Bounds from concavity in the Hubbard model with exchange on the diamond chain at n = 1

Spin-½ electrons move on an infinite one-dimensional lattice with sites A, B and C in each cell. Each cell's bonds, with the far end's cell offset in brackets, are A–B, A–C, B–A(1), C–A(1). Coordination numbers are 4 for A, and 2 for B and C.

  H = Σ_bonds [−t T_ij + J S_i·S_j] + Σ_sites (U/2) q_i²,

with T_ij = Σ_σ (c†_iσ c_jσ + h.c.), q_i = n_i − 1 and S_i the spin at i. Here t = 1, J = −0.4 and U = 6. There is n = 1 electron per site, and e is the ground-state energy per site. What do energy bounds at other values of U prove about w = ⟨∂H/∂U⟩ per site, in any ground state at U = 6?

Bounds on e and w are rounded outwards (lower ones down, upper ones up). Gaps come from the printed numbers.

Here w = (1/6)⟨q_i² on A⟩ + (1/3)⟨q_i² on B and C⟩, averaged over equivalent terms. The ground state at U = 6 is a trial state at any other U, so e(U) ≤ e(6) + (U − 6)w. A lower bound at a larger U therefore limits w from below, and one at a smaller U from above.

Lower bounds come from Anderson's argument. In a symmetry-averaged state equivalent terms have equal means, so one cell of H has the same mean as any cluster operator h with the same total coefficient for each type of term. That mean is at least the lowest level of h over all particle numbers. The equivalent sites are B ~ C. The coefficients are optimized on the sites A0 B0 C0 A1, and then on A0 B0 C0 A1 B1 C1 A2 B2, there with T_ij and S_i·S_j allowed on further pairs, in 24 s a point. Sites are named by position, so B1 is site B of cell 1. Upper bounds are from matrix-product states of bond dimension up to 56. The gap between the two is given relative to the energy that the upper bound gains over uncorrelated sites, filled at random so as to minimize just the on-site terms. These have energy 0.

At U = 6, with sites numbered from 1 as listed, the coefficients on four sites round to
  h = −4(T_12 + T_13 + T_24 + T_34)/4 − 1.6(S_1·S_2 + S_1·S_3 + S_2·S_4 + S_3·S_4)/4 + 3(q_1² + q_4²)/2 + 6(q_2² + q_3²)/2.
With 0, 1, 2, … electrons the lowest levels are about 9.00, 4.61, 1.00, −0.55, −1.425, −0.55, 1.00, 4.61, 9.00. The proved minimum gives e ≥ −1.4254/3 ≥ −0.476.

At U = 12, the coefficients on four sites round to
  h = −4(T_12 + T_13 + T_24 + T_34)/4 − 1.6(S_1·S_2 + S_1·S_3 + S_2·S_4 + S_3·S_4)/4 + 6(q_1² + q_4²)/2 + 12(q_2² + q_3²)/2.
The levels are about 18.00, 11.00, 4.80, 1.75, −0.540, 1.75, 4.80, 11.00, 18.00. The proved minimum gives e ≥ −0.5402/3 ≥ −0.181.

The table's other lower bounds, including all those on 8 sites, come from separate certificates that are not shown. Unless stated otherwise, what follows uses the better lower bound in each row.
U | lower bound, 4 sites | lower bound, 8 sites | upper bound | gap
0 | −1.320 | −1.221 | – | –
1.5 | −1.045 | −0.928 | – | –
3 | −0.811 | −0.689 | −0.633 | 8.8%
4.5 | −0.621 | −0.499 | – | –
6 | −0.476 | −0.357 | −0.326 | 9.5%
9 | −0.287 | −0.188 | – | –
12 | −0.181 | −0.134 | −0.133 | 0.75%
18 | −0.134 | −0.134 | – | –
24 | −0.134 | −0.134 | – | –

The chords from U = 6 are:
  to 0: w ≤ (−0.326 + 1.221)/6 ≤ 0.150
  to 1.5: w ≤ (−0.326 + 0.928)/4.5 ≤ 0.134
  to 3: w ≤ (−0.326 + 0.689)/3 ≤ 0.121
  to 4.5: w ≤ (−0.326 + 0.499)/1.5 ≤ 0.116
  to 9: w ≥ (−0.188 + 0.326)/3 ≥ 0.046
  to 12: w ≥ (−0.134 + 0.326)/6 ≥ 0.032
  to 18: w ≥ (−0.134 + 0.326)/12 ≥ 0.016
  to 24: w ≥ (−0.134 + 0.326)/18 ≥ 0.010
So 0.046 ≤ w ≤ 0.116, from U = 9 and 4.5. The trial state has 0.071 (uncertified). With four sites the range is 0.024 to 0.160.

At U = 3 the best chords go to 6 and 0: w ≥ (−0.357 + 0.633)/3 ≥ 0.092 and w ≤ (−0.633 + 1.221)/3 ≤ 0.196, against 0.139 in the trial state.
At U = 12 the best chords go to 24 and 9: w ≥ (−0.134 + 0.133)/12 ≥ −0.001 and w ≤ (−0.133 + 0.188)/3 ≤ 0.019, against 0.000 in the trial state.
Thus w falls by at least 0.073 from U = 3 to 12. Concavity also fills in the table: e(7.5) is at least the average of −0.357 and −0.188, so at least −0.273, and at most −0.326 + 1.5 × (0.116) ≤ −0.152.